Bose–Bose mixture on the two-sublattice bcc lattice at filling 1/2 + 1/2

Each site of the infinite two-sublattice bcc lattice (A sites at the corners of cubes and B sites at their centres) holds any number of bosons a and b, with n = n_a + n_b. An A site (1/2 of all) has 8 neighbours, and a B site has 8 neighbours.
H = −Σ_⟨ij⟩ K_ij + Σ u_i, with K_ij = a_i†a_j + ½b_i†b_j + h.c. and u = 5n_a(n_a − 1) + 5n_b(n_b − 1) − 5n_a n_b, to which B sites add 6n.
Bound e, the lowest energy per site at mean density ⟨n_a⟩ = 1/2 and ⟨n_b⟩ = 1/2.

Bounds and percentage ranges are rounded outwards (lower ends down, upper ends up). Gaps and other percentages come from the printed numbers.

Anderson's bound writes H as a sum of overlapping cluster Hamiltonians h, each at least its lowest level. A chemical potential handles the density: replacing u by v = u + 3.5n_a + 2.1n_b shifts e by 2.8. Each h conserves N = Σ n, so small N can be diagonalized (levels at or near the minimum are rounded down, to certified floors). For the tail of large N, h is bounded by a sum of one-site floors, since K_ij ≤ κ_i + κ_j with κ = n_a + ½n_b, and minimizing over the composition gives u ≥ (5/4)n² − 5n before the shift on B. Of the coefficients of n_a and n_b, the lower is used for n.
A bond, from A to B, has h = −K₁₂ + (1/8)v₁ + (1/8)v₂. On |0, ab⟩, |b, a⟩, |a, b⟩, |ab, 0⟩ it is [1.575, −1/2, −1, 0; −1/2, 1.45, 0, −1; −1, 0, 1.45, −1/2; 0, −1, −1/2, 0.075]. For N = 0…5 the lowest levels, with their (N_a, N_b), are 0, −0.256 (1, 0), −0.6562 (1, 1), −0.654 (2, 1), −0.651 (2, 2), −0.363 (3, 2), and none is below −0.109 from there to N = 10. For whole n the floor is 0.15625n² − 1.1875n ≥ n − 7.65625 on A and 0.15625n² − 0.4375n ≥ n − 3.28125 on B, so h ≥ N − 10.9375, which is at least 0.0625 from N = 11 on. So e ≥ −2.8 + 4 × (−0.6562) ≥ −5.425.

Trial states bound e from above. The best Gutzwiller product of one-site states that was found has probabilities P(0), P(1), … ≈ 0.127, 0.321, 0.429, 0.107, 0.015, 0.001, <0.001, … with |⟨a⟩| = 0.78 and |⟨b⟩| = 0.67 on A, and 0.645, 0.283, 0.064, 0.008, <0.001, … with |⟨a⟩| = 0.52 and |⟨b⟩| = 0.39 on B. From its unrounded amplitudes, on-site energy 0.374 and hopping −4.268 give e ≤ −3.894. Products of clusters of 2 sites, holding 1/8 of the bonds, give −3.902.

In the table, a cluster's bonds first have equal weights within a class, each with its share of its ends. Then each u, n_a, n_b and bond gets its own weight. The chemical potential is optimized for every entry. Sectors up to the listed N are certified one by one, on symmetric states, which hold the lowest level by Perron–Frobenius. Gaps from the reweighted bounds to −3.902 are relative to T = 4.26, the size of the hopping energy in the cluster product.
clusters | sites | N ≤ | states in the largest sector | e ≥ (equal) | e ≥ (reweighted) | gap | seconds
bonds | 2 | 18 | 100 | −5.425 | −5.425 | 36% | 0.9
pairs of adjacent bonds | 3, 3 | 17 | 1250 | −4.919 | −4.754 | 20% | 13

Once averaged over the lattice's symmetries, a state has the same ⟨n⟩, ⟨u⟩ and ⟨K⟩ throughout each class, and reweighting exploits that. The optimum of the equally weighted pairs of adjacent bonds has these uncertified averages:
part | averages | its best share of the class's u or K
α: 1 A site of degree 2 | ⟨n⟩ = 1.50, ⟨u⟩ = −2.90 | <0.01
β: 2 B sites of degree 1 | ⟨n⟩ = 0.25, ⟨u⟩ = 1.38 | <0.01
2 bonds α–β | ⟨K⟩ = 0.92 | <0.01
γ: 1 B site of degree 2 | ⟨n⟩ = 0.50, ⟨u⟩ = 2.81 | 1.00
δ: 2 A sites of degree 1 | ⟨n⟩ = 1.75, ⟨u⟩ = −3.13 | 1.00
2 bonds γ–δ | ⟨K⟩ = 1.31 | 1.00
After reweighting, and leaving out any cluster whose bonds get almost no weight, ⟨u⟩ = −2.88 on A sites, ⟨u⟩ = 2.26 on B sites and ⟨K⟩ = 1.11 on bonds. Leaving the weights of n, of u or of the bonds unoptimized gives −4.809, −4.801 or −4.799. With all weights free, also making equivalent sites agree on every P(n) up to n = 4 adds nothing visible. Thus −4.754 ≤ e ≤ −3.902, and the Gutzwiller bound is too high by 0.18% to 21% of T.

With the hopping scaled by s, using reweighted bonds:
s | e ≥ | Gutzwiller e ≤
1/4 | −2.724 | −2.499
1/2 | −3.353 | −2.519
3/4 | −4.288 | −2.974
5/4 | −6.685 | −5.044
3/2 | −8.020 | −6.304
2 | −10.813 | −8.989
As e is concave in s, the true hopping energy at s = 1 is at least (−10.813 + 3.902)/1 = −6.911 and at most (−3.902 + 2.724)/0.75 < −1.570.